Charge transfer with five strictly correlated electrons on 9 sites of a square lattice

A finite lattice model has five electrons, at most one per site. The sites are A (1,0), B (2,0), C (0,1), D (1,1), E (2,1), F (3,1), G (1,2), H (2,2), J (3,2):

    A B
  C D E F
    G H J

The softened Coulomb pair energy 200/√(r² + 2) is rounded to w = 115, 100, 82, 76, 63, 60, 58 at squared distances r² = 1, 2, 4, 5, 8, 9, 10. For 0 ≤ x ≤ 0.9 the mean occupations are ρ = A 0.6, B 0.1 + x, C 0.5, D 0.9 − x, E 0.6, F 0.7, G 0.6, H x, J 1 − x. A plan is a mixture of configurations (lists of occupied sites) with these means, and V(x) is the least mean repulsion of any plan.

The pair energies are
    B   C   D   E   F   G   H   J
A 115 100 115 100  76  82  76  63
B      76 100 115 100  76  82  76
C         115  82  60 100  76  58
D             115  82 115 100  76
E                 115 100 115 100
F                      76 100 115
G                         115  82
H                             115

Lower bounds. For a potential u on the sites, let c be the least of repulsion minus summed u over the 126 configurations. Averaging over a plan gives V(x) ≥ c + Σ u_i ρ_i(x), a line of slope u_B + u_H − u_D − u_J. Each u below is optimal at the stated x, and a configuration that attains c is in brackets.
1. At x = 0, u = (32, 30, 0, 81, 101, 35, 33, 51, 20) has c = 900 − 219 = 681 (ACEFH) and Σuρ = 220 − 20x, so V ≥ 901 − 20x.
2. At x = 0.9, u = (44, 65, 0, 76, 106, 28, 39, 69, 2) has c = 937 − 284 = 653 (ABCEH) and Σuρ = 209.9 + 56x, so V ≥ 862.9 + 56x.
3. Lines 1 and 2 cross at x ≈ 0.50, where u = (44, 60, 0, 90, 115, 58, 53, 83, 37) has c = 909 − 309 = 600 (ABEGJ) and Σuρ = 291.8 + 16x, so V ≥ 891.8 + 16x.
4. Lines 1 and 3 cross at x ≈ 0.26, where u = (37, 53, 0, 90, 115, 58, 42, 72, 37) has c = 900 − 282 = 618 (ACEFH) and Σuρ = 280.3 − 2x, so V ≥ 898.3 − 2x.
5. Lines 2 and 3 cross at x ≈ 0.72, where u = (44, 65, 0, 90, 120, 42, 53, 83, 16) has c = 976 − 365 = 611 (ABEGH) and Σuρ = 263.1 + 42x, so V ≥ 874.1 + 42x.
6. Lines 1 and 4 cross at x = 0.15, where u = (39, 46, 0, 90, 117, 51, 42, 69, 36) has c = 900 − 276 = 624 (ACEFH) and Σuρ = 276.1 − 11x, so V ≥ 900.1 − 11x.
7. Lines 3 and 4 cross at x ≈ 0.36, where u = (44, 60, 0, 90, 115, 58, 42, 72, 37) has c = 909 − 298 = 611 (ABEGJ) and Σuρ = 285.2 + 5x, so V ≥ 896.2 + 5x.
8. Lines 3 and 5 cross at x ≈ 0.68, where u = (44, 65, 0, 90, 120, 63, 53, 83, 37) has c = 909 − 319 = 590 (ABEGJ) and Σuρ = 298.8 + 21x, so V ≥ 888.8 + 21x.

Upper bounds. At both ends, and wherever the highest line changes, a plan attains it:
x = 0: 0.4 ADFGJ + 0.3 CDEFJ + 0.1 ACEGJ + 0.1 ADEGJ + 0.1 BCDEJ costs 0.4·882 + 0.3·918 + 0.1·867 + 0.1·948 + 0.1·913 = 901.
Lines 1 and 6, x = 0.9/9 = 0.1: 0.4 ADFGJ + 0.2 CDEFJ + 0.1 ACEFH + 0.1 ADEGJ + 0.1 BCDEJ + 0.1 BCEGJ costs 0.4·882 + 0.2·918 + 0.1·900 + 0.1·948 + 0.1·913 + 0.1·865 = 899.
Lines 6 and 4, x = 1.8/9 = 0.2: 0.4 ADFGJ + 0.2 ACEFH + 0.1 BCDEJ + 0.1 BCEGJ + 0.1 BDEGJ + 0.1 CDEFJ costs 0.4·882 + 0.2·900 + 0.1·913 + 0.1·865 + 0.1·955 + 0.1·918 = 897.9.
Lines 4 and 7, x = 2.1/7 = 0.3: 0.3 ACEFH + 0.3 ADFGJ + 0.1 BCDEJ + 0.1 BCEGJ + 0.1 BDEGJ + 0.1 BDFGJ costs 0.3·900 + 0.3·882 + 0.1·913 + 0.1·865 + 0.1·955 + 0.1·898 = 897.7.
Lines 7 and 3, x = 4.4/11 = 0.4: 0.3 ACEFH + 0.2 ADFGJ + 0.1 ABEGJ + 0.1 BCDFH + 0.1 BCEGJ + 0.1 BDEGJ + 0.1 BDFGJ costs 0.3·900 + 0.2·882 + 0.1·909 + 0.1·891 + 0.1·865 + 0.1·955 + 0.1·898 = 898.2.
Lines 3 and 8, x = 3/5 = 0.6: 0.3 ACEFH + 0.2 ABFGH + 0.1 ABEGJ + 0.1 BCDFH + 0.1 BCEGJ + 0.1 BDEGJ + 0.1 BDFGJ costs 0.3·900 + 0.2·898 + 0.1·909 + 0.1·891 + 0.1·865 + 0.1·955 + 0.1·898 = 901.4.
Lines 8 and 5, x = 14.7/21 = 0.7: 0.3 ABFGH + 0.2 ACEFH + 0.1 ABEGJ + 0.1 BCDFH + 0.1 BCEFH + 0.1 BCEGJ + 0.1 BDEGJ costs 0.3·898 + 0.2·900 + 0.1·909 + 0.1·891 + 0.1·921 + 0.1·865 + 0.1·955 = 903.5.
Lines 5 and 2, x = 11.2/14 = 0.8: 0.3 ABFGH + 0.2 BCEFH + 0.1 ABEGH + 0.1 ABEGJ + 0.1 ACEFH + 0.1 BCDFH + 0.1 BCEGJ costs 0.3·898 + 0.2·921 + 0.1·976 + 0.1·909 + 0.1·900 + 0.1·891 + 0.1·865 = 907.7.
x = 0.9: 0.4 ABFGH + 0.3 BCEFH + 0.1 ABCEH + 0.1 ABEGH + 0.1 BCEGJ costs 0.4·898 + 0.3·921 + 0.1·937 + 0.1·976 + 0.1·865 = 913.3.
Mixing neighbouring plans attains it in between, so V is exact throughout. Its greatest sag below its end-to-end chord is 8.27, and relative to that the largest gap was 107% with 2 lines, 23% with 3, 13% with 4, 5.4% with 5, 5.2% with 6 and 4.9% with 7.

At a kink two potentials are optimal, so their difference stops a combination of counts n from fluctuating:
x | slope | in every optimal plan
0.1 | −20 → −11 | 2n(H) − 7n(DG) − 9n(A) − 16n(C) = −23
0.2 | −11 → −2 | 7n(BF) + 3n(H) + n(J) − 2n(AE) = 6, and also n(BF) = 1
0.3 | −2 → 5 | n(AB) = 1
0.4 | 5 → 16 | n(GH) = 1
0.6 | 16 → 21 | n(BEF) = 2
0.7 | 21 → 42 | n(FJ) = 1
0.8 | 42 → 56 | n(ABC) = 2
For any bias b between 21 and 42, V(x) − bx is least at x = 0.7.